Density-matrix bounds for BeGeH₂ as its Ge–H bonds stretch, (6e, 8o)

The model geometry is Cs, with these bond lengths in Å: Be–Ge 2.04; each Ge–H 1.76. Angles: H1–Ge–H2 72°, H1–Ge–Be 47°. From there Ge–H1 and Ge–H2 are set to r = 1.5, 1.76, 2.1, 2.6, 3, 3.5 and 4.4 Å, the pieces moving rigidly. At each point H is the Coulomb Hamiltonian of 6 electrons in the 8 natural orbitals of a ¹A′ CASSCF/cc-pVDZ solution, with 16 inner orbitals (12 a′, 4 a″) kept full. This finite model is defined by its integrals in double precision, and its lower bounds say nothing about the continuum.

Orbitals at 1.76 Å (Cs labels; main atomic weights):
1 (a′): σ(Ge–H); H 1s 41%, Ge 4p 39%
2 (a″): σ(Ge–H); H 1s 65%, Ge 4p 26%
3 (a′): σ(Be–Ge); Ge 4p 52%, Be 2s 31%
4 (a′): mixed; Ge 4p 40%, Be 2s 37%
5 (a″): σ*(Ge–H); Ge 4p 68%, H 1s 22%
6 (a′): σ*(Ge–H); Ge 4p 56%, H 1s 22%
7 (a″): Be 2p
8 (a′): nonbonding; Be 2p 58%, H 1s 21%

E(r) is H's lowest singlet eigenvalue, in millihartree (mEh) from −2091.020 hartree. The correlation energy will mean its depth below the restricted Hartree–Fock solution of H that is reached from Φ, the closed-shell determinant of these orbitals with most weight in that state. How do the lower bounds hold up along this path, and do MP2 or coupled cluster fall below them?

Energy bounds are rounded outwards (lower ones down, upper ones up), and MP2, CCSD and CCSD(T) energies towards E. The bounds' gaps, and the percentages that follow, come from the printed numbers.

⟨H⟩ is linear in the one- and two-electron density matrices (the moments), so its minimum under conditions that every state obeys is a lower bound, here certified in interval arithmetic. The minimizing moments are called the optimum. With annihilators a, occupations n = a†a and their total N, ⟨B†B⟩ ≥ 0 for any linear combination B of monomials aa (D), a†a† (Q) or a†a (G). For aaa (T1) or a†aa (T2), the three-electron terms cancel in ⟨B†B + BB†⟩ ≥ 0. The moments are spin-invariant, and obey the sum rules ⟨X(N − 6)⟩ = ⟨XS_z⟩ = 0 for X = 1 or a†a.

Full CI gives the trial state Ψ (¹A′), which is numerically exact, so the gaps below are the lower bounds' own slack.
r | natural occupations | weight of Φ | correlation energy | E ≤
1.5 Å | 1.97 1.96 1.81 0.18 0.03 0.02 0.02 0.01 | 0.87 | 85.5 | −59.748
1.76 Å | 1.96 1.95 1.85 0.14 0.03 0.03 0.02 0.02 | 0.88 | 84.7 | −86.796
2.1 Å | 1.94 1.94 1.89 0.10 0.04 0.04 0.02 0.02 | 0.89 | 81.8 | −67.621
2.6 Å | 1.92 1.92 1.91 0.09 0.09 0.03 0.03 0.02 | 0.88 | 82.5 | −10.844
3 Å | 1.91 1.86 1.85 0.15 0.14 0.04 0.03 0.02 | 0.82 | 99.8 | 35.066
3.5 Å | 1.90 1.64 1.63 0.36 0.34 0.07 0.03 0.03 | 0.63 | 145 | 81.168
4.4 Å | 1.84 1.18 1.15 0.83 0.80 0.14 0.03 0.03 | 0.27 | 274 | 104.460

Lower bounds, with each gap as a share of the correlation energy:
r | DQ | DQG | DQG+T1 | DQG+T1+T2
1.5 Å | −318 (302%) | −70.65 (13%) | −66.08 (7.4%) | −60.085 (0.39%)
1.76 Å | −357 (319%) | −98.15 (13%) | −93.27 (7.6%) | −87.202 (0.48%)
2.1 Å | −330 (321%) | −79.55 (15%) | −74.08 (7.9%) | −68.074 (0.55%)
2.6 Å | −217 (250%) | −20.88 (12%) | −15.84 (6.1%) | −11.206 (0.44%)
3 Å | −243 (279%) | 24.82 (10%) | 29.65 (5.4%) | 34.651 (0.42%)
3.5 Å | −307 (268%) | 65.56 (11%) | 71.05 (7.0%) | 79.693 (1.0%)
4.4 Å | −328 (158%) | 91.58 (4.7%) | 95.76 (3.2%) | 102.816 (0.60%)
mean seconds | 0.1 | 0.3 | 0.6 | 4.5

Next is the DQG optimum, uncertified. An eigenvalue is the least value of a condition's mean square over B with coefficients of norm 1 (– if above −10⁻⁵).
r | DQG gap | largest difference from Ψ's occupations | T1 eigenvalue | T2 eigenvalue | gap closed by T1
1.5 Å | 10.902 | 0.018 | −0.0086 | −0.013 | 42%
1.76 Å | 11.354 | 0.025 | −0.0091 | −0.015 | 43%
2.1 Å | 11.929 | 0.036 | −0.013 | −0.019 | 46%
2.6 Å | 10.036 | 0.027 | −0.016 | −0.024 | 50%
3 Å | 10.246 | 0.032 | −0.017 | −0.027 | 47%
3.5 Å | 15.608 | 0.043 | −0.032 | −0.048 | 35%
4.4 Å | 12.88 | 0.054 | −0.054 | −0.089 | 32%

At 1.76 Å, Ψ has the leading weights |22200000⟩ 0.885, |22020000⟩ 0.060, |11201100⟩ 0.0081 (digits are occupations of that point's natural orbitals, in order). The DQG optimum violates T1, for example on orbitals 3 [σ(Be–Ge)], 4 [mixed], 6 [σ*(Ge–H)] and 7 [Be 2p]. Take B₁ = a₇↓a₇↑a₄↑, B₂ = a₆↓a₆↑a₄↑ and B₃ = a₄↑a₃↓a₃↑ (braces are anticommutators).
rounded mean of | Ψ | DQG
{B₁†, B₁} = n₄↑n₇↑n₇↓ + (1−n₄↑)(1−n₇↑)(1−n₇↓) = 1 − n₄↑ − n₇↑ − n₇↓ + n₄↑n₇↑ + n₄↑n₇↓ + n₇↑n₇↓ | 0.9162 | 0.9104
{B₂†, B₂} = n₄↑n₆↑n₆↓ + (1−n₄↑)(1−n₆↑)(1−n₆↓) | 0.9113 | 0.9077
{B₃†, B₃} = n₃↑n₃↓n₄↑ + (1−n₃↑)(1−n₃↓)(1−n₄↑) | 0.0031 | 0.0045
{B₁†, B₂} = [n₄↑ + (1−n₄↑)]a†₇↑a†₇↓a₆↓a₆↑ = a†₇↑a†₇↓a₆↓a₆↑ | 0.0039 | 0.0071
{B₁†, B₃} = [n₄↑ + (1−n₄↑)]a†₇↑a†₇↓a₃↓a₃↑ = a†₇↑a†₇↓a₃↓a₃↑ | −0.0287 | −0.0586
{B₂†, B₃} = [n₄↑ + (1−n₄↑)]a†₆↑a†₆↓a₃↓a₃↑ = a†₆↑a†₆↓a₃↓a₃↑ | −0.0255 | −0.0581
For B = B₁ + B₂ + 12B₃, the last column gives ⟨B†B + BB†⟩ = 0.9104 + 0.9077 + 144×0.0045 + 2×0.0071 − 24×0.0586 − 24×0.0581 = −0.3205, against 0.9809 in Ψ. Alone, this 3×3 block gives E ≥ −98.11, closing 0.4% of the gap.

That optimum also violates T2, for example on orbitals 1 [σ(Ge–H)], 3 [σ(Be–Ge)], 5, 6 [σ*(Ge–H)] and 7 [Be 2p]. Take B₁ = a†₆↓a₃↑a₁↑, B₂ = a†₇↓a₆↑a₅↑ and B₃ = a†₃↓a₆↑a₁↑, with {B₁†, B₂} = 0.
rounded mean of | Ψ | DQG
{B₁†, B₁} = n₁↑n₃↑(1−n₆↓) + (1−n₁↑)(1−n₃↑)n₆↓ = n₆↓ + n₁↑n₃↑ − n₁↑n₆↓ − n₃↑n₆↓ | 0.9026 | 0.9043
{B₂†, B₂} = n₅↑n₆↑(1−n₇↓) + (1−n₅↑)(1−n₆↑)n₇↓ | 0.0092 | 0.0074
{B₃†, B₃} = n₁↑(1−n₃↓)n₆↑ + (1−n₁↑)n₃↓(1−n₆↑) | 0.0105 | 0.0045
{B₁†, B₃} = −[n₁↑ + (1−n₁↑)]a†₃↑a†₃↓a₆↓a₆↑ = −a†₃↑a†₃↓a₆↓a₆↑ | 0.0255 | 0.0581
{B₂†, B₃} = [n₆↑ + (1−n₆↑)]a†₃↓a†₅↑a₇↓a₁↑ = a†₃↓a†₅↑a₇↓a₁↑ | −0.0023 | −0.0048
For B = B₁ − 6B₂ − 11B₃, the last column gives ⟨B†B + BB†⟩ = 0.9043 + 36×0.0074 + 121×0.0045 − 22×0.0581 − 132×0.0048 = −0.1966, against 1.6397 in Ψ. Alone, this 3×3 block gives E ≥ −98.13, closing 0.2% of the gap.

At 3.5 Å, where the DQG gap is largest in mEh, Ψ has the leading weights |22200000⟩ 0.629, |21111000⟩ 0.129, |22020000⟩ 0.055. The DQG optimum violates T2, for example on orbitals 2 [mixed] and 4, 5 [σ*(Ge–H)]. Take B₁ = a†₅↓a₄↑a₂↑ and B₂ = a†₄↓a₅↑a₂↑.
rounded mean of | Ψ | DQG
{B₁†, B₁} = n₂↑n₄↑(1−n₅↓) + (1−n₂↑)(1−n₄↑)n₅↓ = n₅↓ + n₂↑n₄↑ − n₂↑n₅↓ − n₄↑n₅↓ | 0.115 | 0.144
{B₂†, B₂} = n₂↑(1−n₄↓)n₅↑ + (1−n₂↑)n₄↓(1−n₅↑) | 0.046 | 0.004
{B₁†, B₂} = −[n₂↑ + (1−n₂↑)]a†₄↑a†₄↓a₅↓a₅↑ = −a†₄↑a†₄↓a₅↓a₅↑ | −0.065 | −0.061
In the last column the cross term's size exceeds the Cauchy–Schwarz limit √(0.144×0.004) = 0.024. For B = B₁ + 2B₂, ⟨B†B + BB†⟩ = 0.144 + 4×0.004 − 4×0.061 = −0.084, against 0.039 in Ψ. Alone, this 2×2 block gives E ≥ 65.70, closing 0.9% of the gap.

That optimum also violates T1, for example on orbitals 3 [σ(Ge–H)] and 4, 5 [σ*(Ge–H)]. Take B₁ = a₅↓a₅↑a₃↑ and B₂ = a₄↓a₄↑a₃↑.
rounded mean of | Ψ | DQG
{B₁†, B₁} = n₃↑n₅↑n₅↓ + (1−n₃↑)(1−n₅↑)(1−n₅↓) = 1 − n₃↑ − n₅↑ − n₅↓ + n₃↑n₅↑ + n₃↑n₅↓ + n₅↑n₅↓ | 0.117 | 0.152
{B₂†, B₂} = n₃↑n₄↑n₄↓ + (1−n₃↑)(1−n₄↑)(1−n₄↓) | 0.048 | 0.014
{B₁†, B₂} = [n₃↑ + (1−n₃↑)]a†₅↑a†₅↓a₄↓a₄↑ = a†₅↑a†₅↓a₄↓a₄↑ | 0.065 | 0.061
In the last column the cross term's size exceeds the Cauchy–Schwarz limit √(0.152×0.014) = 0.046. For B = B₁ − 2B₂, ⟨B†B + BB†⟩ = 0.152 + 4×0.014 − 4×0.061 = −0.036, against 0.049 in Ψ. Alone, this 2×2 block gives E ≥ 65.59, closing 0.2% of the gap.

At 4.4 Å, Ψ has the leading weights |22200000⟩ 0.272, |21111000⟩ 0.214, |22020000⟩ 0.151. The DQG optimum violates T2, for example on orbitals 2 [σ(Ge–H)] and 4, 5 [σ*(Ge–H)]. Take B₁ = a†₅↓a₄↑a₂↑ and B₂ = a†₄↓a₅↑a₂↑.
rounded mean of | Ψ | DQG
{B₁†, B₁} = n₂↑n₄↑(1−n₅↓) + (1−n₂↑)(1−n₄↑)n₅↓ = n₅↓ + n₂↑n₄↑ − n₂↑n₅↓ − n₄↑n₅↓ | 0.323 | 0.260
{B₂†, B₂} = n₂↑(1−n₄↓)n₅↑ + (1−n₂↑)n₄↓(1−n₅↑) | 0.009 | 0.003
{B₁†, B₂} = −[n₂↑ + (1−n₂↑)]a†₄↑a†₄↓a₅↓a₅↑ = −a†₄↑a†₄↓a₅↓a₅↑ | −0.032 | −0.086
In the last column the cross term's size exceeds the Cauchy–Schwarz limit √(0.260×0.003) = 0.028. For B = B₁ + 2B₂, ⟨B†B + BB†⟩ = 0.260 + 4×0.003 − 4×0.086 = −0.072, against 0.231 in Ψ. Alone, this 2×2 block, the better of two tried, gives E ≥ 91.61, closing 0.2% of the gap.

MP2, CCSD (iterated from the CISD amplitudes) and CCSD(T) are floating-point values for the same H, on the restricted Hartree–Fock solution that Φ relaxes to. A value below a lower bound is marked with the first rung that shows it. Unmarked values lie above E.
r | HOMO–LUMO gap (hartree) | MP2 | CCSD | CCSD(T)
1.5 Å | 0.30 | −36.9 | −58.48 | −59.30
1.76 Å | 0.32 | −64.0 | −85.09 | −86.30
2.1 Å | 0.36 | −42.6 | −65.3 | −67.00
2.6 Å | 0.43 | 22.1 | −8.7 | −10.22
3 Å | 0.37 | 79.5 | 37.4 | 35.64
3.5 Å | 0.28 | 156.8 | 89.8 | 82.70
4.4 Å | 0.18 | 246.7 | 109.9 | 80.5 < DQG
CCSD(T) is below this H's exact energy at 4.4 Å, by at least 102.816 − 80.5 = 22.316 mEh (8.1% of the correlation energy).

One point's lower bound and another's upper bound enclose E(4.4 Å) − E(1.76 Å), which the trial energies put at 191.256.
conditions | at least | at most | width over that
DQG | 91.58 − (−86.796) = 178.376 | 104.460 − (−98.15) = 202.61 | 13%
DQG+T1 | 95.76 − (−86.796) = 182.556 | 104.460 − (−93.27) = 197.73 | 7.9%
DQG+T1+T2 | 102.816 − (−86.796) = 189.612 | 104.460 − (−87.202) = 191.662 | 1.1%
DQG proves that 1.76 Å is the lowest of these points in this orbital space, whereas DQ cannot rule out 1.5 Å, 2.1 Å, 2.6 Å, 3 Å, 3.5 Å or 4.4 Å.